At which order in the interaction does each density-matrix bound fail? Cis-diazene (HNNH), (12e, 10o)

The model geometry is planar C2v, with these bond lengths in Å: N1–N2 1.23; N1–H1, N2–H2 1.04. Angle: H1–N1–N2 113°. Dihedral: H1–N1–N2–H2 0°. H is the Coulomb Hamiltonian of 12 electrons in the 10 active orbitals of a ¹A₁ CASSCF/cc-pVDZ solution, with 2 inner orbitals (1 a₁, 1 b₂) kept full. The orbitals listed are the canonical Hartree–Fock orbitals of this H. This finite model is defined by its integrals in double precision, and its lower bounds say nothing about the continuum.

Orbitals (C2v labels; main atomic weights):
1 (a₁): σ(N1–N2); N 2s 73%, N 2p 16%
2 (b₂): σ(N–H); N 2s 48%, H 1s 26%
3 (a₁): mixed; N 2p 71%, H 1s 27%
4 (a₁): mixed; N 2p 86%, N 2s 13%
5 (b₁): π(N1–N2); N 2p 99%
6 (b₂): in-plane π*(N1–N2); N 2p 67%, H 1s 19%
7 (a₂): π*(N1–N2); N 2p 99%
8 (a₁): σ*(N–H); H 1s 60%, N 2p 23%
9 (b₂): σ*(N–H); H 1s 52%, N 2p 35%
10 (b₂): σ*(N1–N2); N 2p 70%, N 2s 27%

The determinant Φ with occupations |2222220000⟩ lies at −109.9952 hartree. E is H's lowest singlet eigenvalue, in millihartree (mEh) from there, and −E will be called the correlation energy. Now let F be Φ's Fock operator and H(λ) = F + λ(H − F), with integrals again in double precision. E(λ) is its lowest singlet eigenvalue minus ⟨Φ|H(λ)|Φ⟩. How do the lower bounds on E(λ)/λ² depend on λ?

Energy bounds are rounded outwards (lower ones down, upper ones up). The gaps and percentages that follow come from the printed numbers.

⟨H⟩ is linear in the one- and two-electron density matrices (the moments), so its minimum under conditions that every state obeys is a lower bound, here certified in interval arithmetic. The minimizing moments are called the optimum. With annihilators a, occupations n = a†a and their total N, ⟨B†B⟩ ≥ 0 for any linear combination B of monomials aa (D), a†a† (Q) or a†a (G). For aaa (T1) or a†aa (T2), the three-electron terms cancel in ⟨B†B + BB†⟩ ≥ 0. The moments are spin-invariant, and obey the sum rules ⟨X(N − 12)⟩ = ⟨XS_z⟩ = 0 for X = 1 or a†a.

The orbital energies are −1373, −917, −745, −587, −515, −396, 240, 556, 701, 911 mEh. As λ → 0, E/λ² tends to the MP2 energy. In it, moving electrons i,j → a,b gives −c(x² + y² − xy)/Δ, with the repulsion integrals x = (i,a|j,b) and y = (i,b|j,a), the rise Δ in orbital energies, and c = 1, 2 or 4 orderings of the indices. The largest terms are:
5,5 → 7,7: (5,7|5,7) = 184, so −184²/1510 = −22.4
4,5 → 7,10: (4,7|5,10) = 0 and (4,10|5,7) = 83, so −4×(0² + 83² − 0×83)/2253 = −12.2
3,5 → 7,10: (3,7|5,10) = 8 and (3,10|5,7) = 81, so −4×(8² + 81² − 8×81)/2411 = −9.9
1,5 → 7,10: (1,7|5,10) = −31 and (1,10|5,7) = −92, so −4×(31² + 92² − 31×92)/3039 = −8.7
3,6 → 8,9: (3,8|6,9) = −74 and (3,9|6,8) = −42, so −4×(74² + 42² − 74×42)/2398 = −6.9
2,3 → 8,9: (2,8|3,9) = −56 and (2,9|3,8) = −60, so −4×(56² + 60² − 56×60)/2919 = −4.6
2,5 → 7,8: (2,7|5,8) = 21 and (2,8|5,7) = 57, so −4×(21² + 57² − 21×57)/2228 = −4.5
From unrounded integrals, all terms add up to −121.82 (uncertified).

Bounds on E/λ², from above by the numerically exact full-CI state Ψ, with each gap as a share of that correlation energy. Pauli caps each spin orbital at one electron, and – was not solved. At λ = 2, the lowest state is no longer one that resembles Φ.
λ | weight of Φ | upper | D+Pauli | DQ | DG | DQG | DQG+T1 | DQG+T1+T2
1/32 | 0.99995 | −122.32 | −206946 (169084%) | −628 (413%) | −150.6 (23%) | −136.19 (11%) | −129.15 (5.6%) | –
1/16 | 0.99979 | −122.83 | −105042 (85418%) | −630 (413%) | −151.4 (23%) | −136.80 (11%) | −129.69 (5.6%) | –
1/8 | 0.9991 | −123.8924 | −54071 (43544%) | −636 (413%) | −153.2 (24%) | −138.10 (11%) | −130.84 (5.6%) | −123.8968 (0.0036%)
1/4 | 0.9964 | −126.1719 | −28664 (22618%) | −650 (415%) | −157.2 (25%) | −141.03 (12%) | −133.42 (5.7%) | −126.1939 (0.017%)
1/2 | 0.9843 | −131.4952 | −16525 (12467%) | −696 (429%) | −167.4 (27%) | −148.32 (13%) | −139.88 (6.4%) | −131.6156 (0.092%)
1 | 0.918 | −146.824 | −9851 (6609%) | −1467 (899%) | −204.6 (39%) | −170.6 (16%) | −160.29 (9.2%) | −147.616 (0.54%)
2 | 0.012 | −256.69 | −5777 (2151%) | −1998 (678%) | −383.9 (50%) | −312.0 (22%) | −297.9 (16%) | −269.49 (5.0%)
−1/2 | 0.9883 | −115.1743 | −25631 (22154%) | −645 (460%) | −141.4 (23%) | −129.55 (12%) | −123.11 (6.9%) | −115.2807 (0.092%)
−1 | 0.957 | −110.698 | −14029 (12573%) | −1470 (1228%) | −144.6 (31%) | −131.6 (19%) | −122.98 (11%) | −111.743 (0.94%)
seconds at λ = 1 | – | – | 0.2 | 0.2 | 0.3 | 0.3 | 1 | 11

If a gap in E goes as λᵖ, then doubling λ multiplies the gap in E/λ² by 2ᵖ⁻².
conditions | λ | p
D+Pauli | 1/32 to 1/16 | 2 + log₂(104919.17/206823.68) = 1.0
DQ | 1/32 to 1/16 | 2 + log₂(507.17/505.68) = 2.0
DG | 1/32 to 1/16 | 2 + log₂(28.57/28.28) = 2.0
DQG | 1/32 to 1/16 | 2 + log₂(13.97/13.87) = 2.0
DQG+T1 | 1/32 to 1/16 | 2 + log₂(6.86/6.83) = 2.0
DQG+T1+T2 | 1/8 to 1/4 | 2 + log₂(0.0220/0.0044) = 4.3
To judge by these couplings: D+Pauli fails already at first order; DQ, DG, DQG and DQG+T1 get the second-order (MP2) term wrong; DQG+T1+T2 has an error that falls much faster than λ².

An eigenvalue is the least value of a condition's mean square over B with coefficients of norm 1. These are uncertified, like the moments below (– if above −10⁻⁵).
λ | 1/8 | 1/4 | 1/2 | 1 | 2 | −1/2 | −1
G at the DQ optimum | −0.026 | −0.10 | −0.39 | −2.4 | −2.9 | −0.33 | −2.0
T1 at the DQG optimum | −0.00006 | −0.00024 | −0.0011 | −0.0058 | −0.060 | −0.00072 | −0.0037
T2 at the DQG optimum | −0.00010 | −0.00043 | −0.0019 | −0.0096 | −0.10 | −0.0013 | −0.0077

At λ = 1/4, the DQ optimum violates G, for example on orbitals 8, 9 [σ*(N–H)]. For B = a†₉↑a₈↓, B†B = n₈↓(1−n₉↑) = n₈↓ − n₈↓n₉↑ has the rounded mean 0.000 in Ψ, but −0.003 in that optimum.

At λ = 1/4, the DQG optimum violates T1, for example on orbitals 5 [π(N1–N2)], 7 [π*(N1–N2)] and 10 [σ*(N1–N2)]. For B = a₁₀↑a₇↑a₅↑ (braces are anticommutators), {B†, B} = n₅↑n₇↑n₁₀↑ + (1−n₅↑)(1−n₇↑)(1−n₁₀↑) = 1 − n₅↑ − n₇↑ − n₁₀↑ + n₅↑n₇↑ + n₅↑n₁₀↑ + n₇↑n₁₀↑ has the mean 0.00002 in Ψ, but −0.00004 in that optimum.

At λ = 1/4, the DQG optimum violates T2, for example on orbitals 3 [mixed], 5 [π(N1–N2)], 6 [in-plane π*(N1–N2)], 7 [π*(N1–N2)] and 10 [σ*(N1–N2)]. Take B₁ = a†₁₀↓a₇↑a₆↑, B₂ = a†₆↓a₅↑a₃↑ and B₃ = a†₃↓a₆↑a₅↑, with {B₁†, B₂} = 0.
rounded mean of | Ψ | DQG
{B₁†, B₁} = n₆↑n₇↑(1−n₁₀↓) + (1−n₆↑)(1−n₇↑)n₁₀↓ = n₁₀↓ + n₆↑n₇↑ − n₆↑n₁₀↓ − n₇↑n₁₀↓ | 0.00152 | 0.00162
{B₂†, B₂} = n₃↑n₅↑(1−n₆↓) + (1−n₃↑)(1−n₅↑)n₆↓ | 0.00032 | 0.00042
{B₃†, B₃} = (1−n₃↓)n₅↑n₆↑ + n₃↓(1−n₅↑)(1−n₆↑) | 0.00040 | 0.00015
{B₁†, B₃} = −[n₆↑ + (1−n₆↑)]a†₃↓a†₇↑a₁₀↓a₅↑ = −a†₃↓a†₇↑a₁₀↓a₅↑ | 0.00040 | 0.00047
{B₂†, B₃} = [n₅↑ + (1−n₅↑)]a†₃↑a†₃↓a₆↓a₆↑ = a†₃↑a†₃↓a₆↓a₆↑ | 0.00014 | 0.00020
For B = B₁ + B₂ − 3B₃, the last column gives ⟨B†B + BB†⟩ = 0.00162 + 0.00042 + 9×0.00015 − 6×0.00047 − 6×0.00020 = −0.00063, against 0.00220 in Ψ.

At λ = 2, the DQ optimum violates G, for example on orbitals 5 [π(N1–N2)] and 7 [π*(N1–N2)]. Take B₁ = a†₇↑a₅↓ and B₂ = a†₅↑a₇↓.
rounded mean of | Ψ | DQ
B₁†B₁ = n₅↓(1−n₇↑) = n₅↓ − n₅↓n₇↑ | 0.032 | −0.248
B₂†B₂ = (1−n₅↑)n₇↓ = n₇↓ − n₅↑n₇↓ | 0.007 | −0.248
B₁†B₂ = a†₅↓a₇↑a†₅↑a₇↓ = −a†₅↑a†₅↓a₇↓a₇↑ | 0.006 | 1.007
The last column's −0.248 for B₁ is already impossible, and the cross term makes it worse. For B = B₁ − B₂, ⟨B†B⟩ = −0.248 − 0.248 − 2×1.007 = −2.510, against 0.027 in Ψ.

At λ = −1, the DG optimum violates Q, for example on orbitals 5 [π(N1–N2)] and 7 [π*(N1–N2)]. For B = a†₅↑a†₇↑, B†B = (1−n₅↑)(1−n₇↑) = 1 − n₅↑ − n₇↑ + n₅↑n₇↑ has the rounded mean 0.000 in Ψ, but −0.004 in that optimum.

The DQ gap is 23 times the DG gap with repulsion (λ = 1), and 40 times it with attraction (λ = −1).